Casimir inequalities for the spin-(1, ½, 1) Heisenberg chain of linked triangles

Each cell n ∈ ℤ has spins aₙ, bₙ and cₙ of lengths 1, ½ and 1 (ħ = 1), and

H = Σₙ [2 (aₙ·bₙ + bₙ·cₙ + aₙ·cₙ) + cₙ·aₙ₊₁].

Bound the ground-state energy per cell, e, in exact rationals by adding angular momenta.

Bounds and percentage ranges are rounded outwards (lower ends down, upper ends up), but a fraction's decimal after ≈ is rounded to the nearest. The gap and percentages come from the printed bounds.

Averaged over n, let x = ⟨aₙ·bₙ + bₙ·cₙ⟩/2, y = ⟨aₙ·cₙ⟩ and z = ⟨cₙ·aₙ₊₁⟩, so that e = 4x + 2y + z. A block here is two groups of spins, with one coupling inside each and one between them. The pairs in a group of total length A add up to [A(A + 1) − Σs(s + 1)]/2, and groups of lengths A ≥ B have a scalar product in [−B(A + 1), AB]. A block's lowest level, averaged over its images under the lattice's symmetries, is a linear inequality on the means, and a linear program combines these.

Single bonds give x ≥ −1, y ≥ −2 and z ≥ −2, so e ≥ −4 − 4 − 2 = −10.

Blocks of three spins:
- (a₁ + b₁ + c₁)² ≥ 3/4 (spin ½ or more) puts its three pairs' sum at or above (3/4 − 2×2 − 3/4)/2, so 2x + y ≥ −2 (the last optimum had −4).
Then e = 2(2x + y) + z ≥ −4 − 2 = −6. An optimal point is x = −1/2, y = −1, z = −2. Such blocks of four, five or six gain nothing in x, y and z alone.

Bring in the uncoupled p = ⟨bₙ·aₙ₊₁ + cₙ·bₙ₊₁⟩/2 and q = ⟨aₙ·aₙ₊₁ + cₙ·cₙ₊₁⟩/2, which must cancel in the end:
- With a₁ + c₁ of length 0, 1 or 2, 4 b₁·(a₁ + c₁) + a₁·c₁ is at least 0 − 2 = −2, −4 − 1 = −5 or −6 + 1 = −5, so 8x + y ≥ −5.
- With a₁ + b₁ + a₂ of length ½, 3/2 or 5/2, 5 c₁·(a₁ + b₁ + a₂) + 2 (a₁·b₁ + a₁·a₂ + b₁·a₂) is at least −5 − 4 = −9, −25/2 − 1 = −27/2 or −35/2 + 4 = −27/2, so 7x + 5y + 5z + 2p + 2q ≥ −27/2.
- With a₁ + b₁ of length ½ or 3/2, −3 a₂·(a₁ + b₁) + 2 a₁·b₁ is at least −3/2 − 2 = −7/2 or −9/2 + 1 = −7/2, so 2x − 3p − 3q ≥ −7/2.
Then e = (17/18)(2x + y) + (1/18)(8x + y) + (1/5)(7x + 5y + 5z + 2p + 2q) + (2/15)(2x − 3p − 3q) ≥ −17/9 − 5/18 − 27/10 − 7/15 = −16/3 ≈ −5.3333. An optimal point is x = −1/2, y = −1, z = −4/3, p = 1/2, q = 1/3.

All two-group blocks of up to six among seven consecutive spins (ordered a₁, b₁, c₁, a₂, …), with 12 unknowns, give e ≥ −356/67 ≈ −5.3134 from 6 inequalities, a separate certificate that is not printed. The uncoupled p and q were picked with hindsight, by trying subsets of the means in this program's certificate.

From above, take products of blocks in which two groups at full length are coupled to their least total spin. The projection theorem gives the moments, and a bond between blocks has their product. Periods of 1, 2 and 3 cells were searched.
- Single spins, repeated every cell: point a₁ up and b₁, c₁ down. Then x = (−1/2 + 1/2)/2 = 0, y = −1 and z = −1, so e ≤ −3.
- Pairs, repeated every cell: couple a₁ with c₁ to a singlet, so that ⟨a₁·c₁⟩ = −2; point b₁ up. Then x = 0, y = −2 and z = 0, so e ≤ −4.
- Up to five spins, repeated every two cells: couple b₁ + c₁ (spin 3/2) with a₁ to total spin ½, pointing up, so that ⟨a₁·b₁⟩ = −5/6, ⟨a₁·c₁⟩ = −5/3, ⟨bᶻ₁⟩ = 5/18, ⟨cᶻ₁⟩ = 5/9 and ⟨aᶻ₁⟩ = −1/3; couple a₂ + b₂ (spin 3/2) with c₂ to total spin ½, pointing down, so that ⟨a₂·c₂⟩ = −5/3, ⟨b₂·c₂⟩ = −5/6, ⟨aᶻ₂⟩ = −5/9, ⟨bᶻ₂⟩ = −5/18 and ⟨cᶻ₂⟩ = 1/3. Then x = (−2×5/6 + 2×1/2)/4 = −1/6, y = −5/3 and z = (−25/81 − 1/9)/2 = −17/81, so e ≤ −341/81 ≈ −4.2099.

Numerically, locally translation-invariant density matrices on 8 spins certify e ≥ −4.925 (0.5 s for the best cluster tried), and a matrix-product state of bond dimension 32 certifies e ≤ −4.874 (1 s). The gap between the rational bounds −356/67 (from all two-group blocks) and −341/81 is 1.10, about 23% of |e| ≈ 4.874. By the numerical bounds, the rational lower bound's own error is 35 to 40% of that gap.

The matrix-product state has x = −0.3086, y = −1.2897, z = −1.0602, p = 0.1393 and q = 0.4640 (uncertified). Its excess over −16/3 is the sum of each inequality's slack times its multiplier:

inequality | slack | multiplier | product
2x + y ≥ −2 | 0.0931 | 17/18 | 0.0879
8x + y ≥ −5 | 1.2415 | 1/18 | 0.0690
7x + 5y + 5z + 2p + 2q ≥ −27/2 | 0.7969 | 1/5 | 0.1594
2x − 3p − 3q ≥ −7/2 | 1.0729 | 2/15 | 0.1431

These products, from the rounded means, add up to 0.4594.